Error bounds on the C–H midpoint density in H₂CTi⁺

H₂CTi⁺ is planar (yz), with C–Ti in that order along the twofold axis z. It has C–H = 1.11 Å, C–Ti = 1.83 Å and ∠HCTi = 123°. Ĥ is the Coulomb Hamiltonian of 9 electrons (20 more are frozen) in 9 orbitals: 7a₁² 3b₂² 8a₁² 3b₁² 1a₂¹ of Hartree–Fock (ROHF) in def2-TZVP, and the lowest 4 of the 7 virtual combinations closest to the MINAO space. Its rounded integrals define a finite-basis problem, not the continuum one. Energies are in mEh, with totals counted from E(ROHF) = −887.102 Eh. The spin-averaged Fock levels are 7a₁ −1020 (59% on C), 3b₂ −718 (59% on C), 8a₁ −605 (65% on C), 3b₁ −485 (51% on Ti), 1a₂ −305 (100% on Ti), 9a₁ −177 (98% on Ti), 4b₂ −36 (95% on Ti), 10a₁ −26 and 4b₁ −26. Percentages are uncertified weights of orbitals on sets of like atoms and, below, of vectors in excitations i → a of the ROHF determinant (only the largest are listed).

ψ is the lowest of 2196 ²A₂ states (in C₂v), and A is the C–H midpoint density, the density of all electrons halfway between those nuclei, averaged over the 2 such bonds (in a₀⁻³). Operators are projected on these states. Enclose ⟨A⟩ in ψ from the means E, a and standard deviations σ, Δ of Ĥ, A in trial states φ: configuration interaction truncated by excitation rank. A sharp floor under the second level may be used. Bounds are rounded outwards. Widths are taken from the printed bounds; other table entries, intermediate steps and diagnostics use unrounded values.

As an exception, ratios quoted in the text come from the printed numbers. Bounds on sin θ are rounded up, and the worst-case cos θ down.

The one-electron matrix of A has the rounded eigenvalues 0 (×7), 0.0693, 0.0735, and the frozen electrons add 0.0013. Filling the unrounded ones from either end with 5 up spins and 4 down spins gives A₋ = 0.001 ≤ A ≤ A₊ = 0.287. Shell by shell, ROHF gives 0.00129 (frozen electrons) + 2×0.05639 (7a₁) + 2×0.06873 (3b₂) + 2×0.01661 (8a₁) ≈ 0.2848. The determinant's Δ² = 2×0.00635² (3b₂ → 4b₂) + 2×0.00488² (7a₁ → 9a₁) + 2×0.00265² (8a₁ → 9a₁) + 2×0.00161² (7a₁ → 10a₁) + 2×0.000873² (8a₁ → 10a₁) ≈ 0.0122², and its σ² = 168² is 74% 3b₁² → 4b₁², 8.7% 3b₂ 3b₁ → 4b₂ 4b₁ and 6.3% 7a₁² → 4b₁². The second ²A₂ level (76% 3b₁ 1a₂ → 4b₂ 10a₁), rounded down, is β = 0. A verified Cholesky factorization of Ĥ − β plus a rank-one term proves that only ψ lies below it (this step needs the whole matrix, and is not timed below).

Write ψ = φ cos θ + χ sin θ, with χ ⊥ φ. Any admixture of levels above β adds to the spread of φ's energy, so (Temple, Eckart) tan θ ≤ σ/(β − E), which for CISD is 32.93/(0 + 56.0): at worst, sin θ = 0.5069 and cos θ = 0.8620. If B ⪰ 0 has mean b in φ, Cauchy–Schwarz gives ⟨B⟩ ≥ ⟨ψ|B|φ⟩²/b ≥ (b cos θ − Δ sin θ)²/b for a positive bracket (Weinhold). Here a = 0.2837 and Δ = 0.01478. For B = A − 0.001 the bracket is 0.2827×0.8620 − 0.01478×0.5069 = 0.2362, so ⟨A⟩ ≥ 0.001 + 0.2362²/0.2827 ≈ 0.198. For B = 0.287 − A the bracket is 0.0033×0.8620 − 0.01478×0.5069 = −0.0046, which adds nothing to A₊.

The same steps for each trial state, with the milliseconds taken to find it, give:
φ | dimension | ms | E | σ | a | Δ | sin θ ≤ | lower | upper
ROHF | 1 | <0.1 | 0.0 | 168 | 0.285 | 0.0122 | no bound, as E > β | – | –
CIS | 13 | 0.2 | −3.1 | 167 | 0.2847 | 0.0122 | 1.00 | A₋ | A₊
CISD | 119 | 0.7 | −56.0 | 32.9 | 0.2837 | 0.0148 | 0.507 | 0.198 | A₊
CISDT | 535 | 11 | −57.7 | 12.4 | 0.2839 | 0.0145 | 0.211 | 0.265 | A₊
CISDTQ | 1289 | 170 | −57.8 | 3.17 | 0.2839 | 0.0145 | 0.0548 | 0.2814 | 0.2853
CISDTQ5 | 1913 | 540 | −57.9 | 0.250 | 0.28385 | 0.0145 | 0.00433 | 0.28372 | 0.28398
CISDTQ56 | 2159 | 800 | −57.9 | 0.0183 | 0.283855 | 0.0145 | 0.000317 | 0.283845 | 0.283864

The ROHF value, 0.2847549, is first excluded by CISDTQ5, and CISDTQ56 proves that correlation in this space lowers ⟨A⟩ by 0.000890 to 0.000910 a₀⁻³. The width at CISDTQ56 is 2.1% of 0.000900, the distance from ROHF's 0.284755 to the uncertified true 0.283855.

Diagonalization (uncertified) gives E₀ = −57.85 and ⟨A⟩ = 0.2838545, and locates the slack. For some of the trial states, the table compares the bound on sin θ that an exact E₀ would allow with the true value, and then shows what the error χ is made of and how much it changes ⟨A⟩:
φ | E − E₀ | Eckart's √((E − E₀)/(β − E₀)) | true sin θ | χ | unsigned cosine of χ and (A − a)φ | linear term, sin 2θ ⟨χ, Aφ⟩ | ⟨A⟩ − a
CISD | 1.8 | 0.18 | 0.12 | 51% doubles | 0.035 | 0.00012 | 0.00011
CISDT | 0.11 | 0.045 | 0.011 | 80% quadruples | 0.019 | −6.0×10⁻⁶ | −9.1×10⁻⁶
CISDTQ | 0.0059 | 0.011 | 0.0022 | 86% 5-fold excitations | 0.0041 | −2.6×10⁻⁷ | −4.2×10⁻⁷
CISDTQ5 | 1.7×10⁻⁵ | 0.00055 | 7.3×10⁻⁵ | 92% 6-fold excitations | 0.0021 | −4.4×10⁻⁹ | −5.2×10⁻⁹

At CISDT, the bound on sin θ is 19 times the truth: it allows for an error only 57.9 above E₀, while the root-mean-square excitation is 1150. For CISDT, (A − a)φ is 82% singles and χ mainly quadruples, and taking the two as parallel overstates the linear term 53-fold.

With CISDTQ56's sin θ ≤ 0.000317, other observables are bounded too:
observable | range | ROHF | a | Δ | lower | upper
electron repulsion, Σ1/r_ij over pairs of the 9 active electrons (in Eh) | [10.83, 18.28] | 13.7777 | 13.68732 | 0.494 | 13.68700 | 13.68763
inverse-distance sum at Ti, Σ1/r over the active electrons, with r measured from the Ti nucleus (in a₀⁻¹) | [2.7, 7.37] | 3.8448 | 3.88131 | 0.276 | 3.88113 | 3.88149

Varying C–H, with new orbitals, CISDTQ56 gives:
C–H | β − E | σ | sin θ ≤ | range | a | Δ | lower | upper
1.00 Å | 56 | 0.0160 | 0.000289 | [0.003, 0.352] | 0.348188 | 0.0175 | 0.348177 | 0.348198
1.11 Å | 58 | 0.0183 | 0.000317 | [0.001, 0.287] | 0.283855 | 0.0145 | 0.283845 | 0.283864
1.20 Å | 60 | 0.0207 | 0.000344 | [0, 0.244] | 0.240682 | 0.0123 | 0.240673 | 0.240691
1.30 Å | 65 | 0.0240 | 0.000371 | [0, 0.203] | 0.200855 | 0.0103 | 0.200847 | 0.200863

So ⟨A⟩ falls at each step from 1.00 Å to 1.30 Å.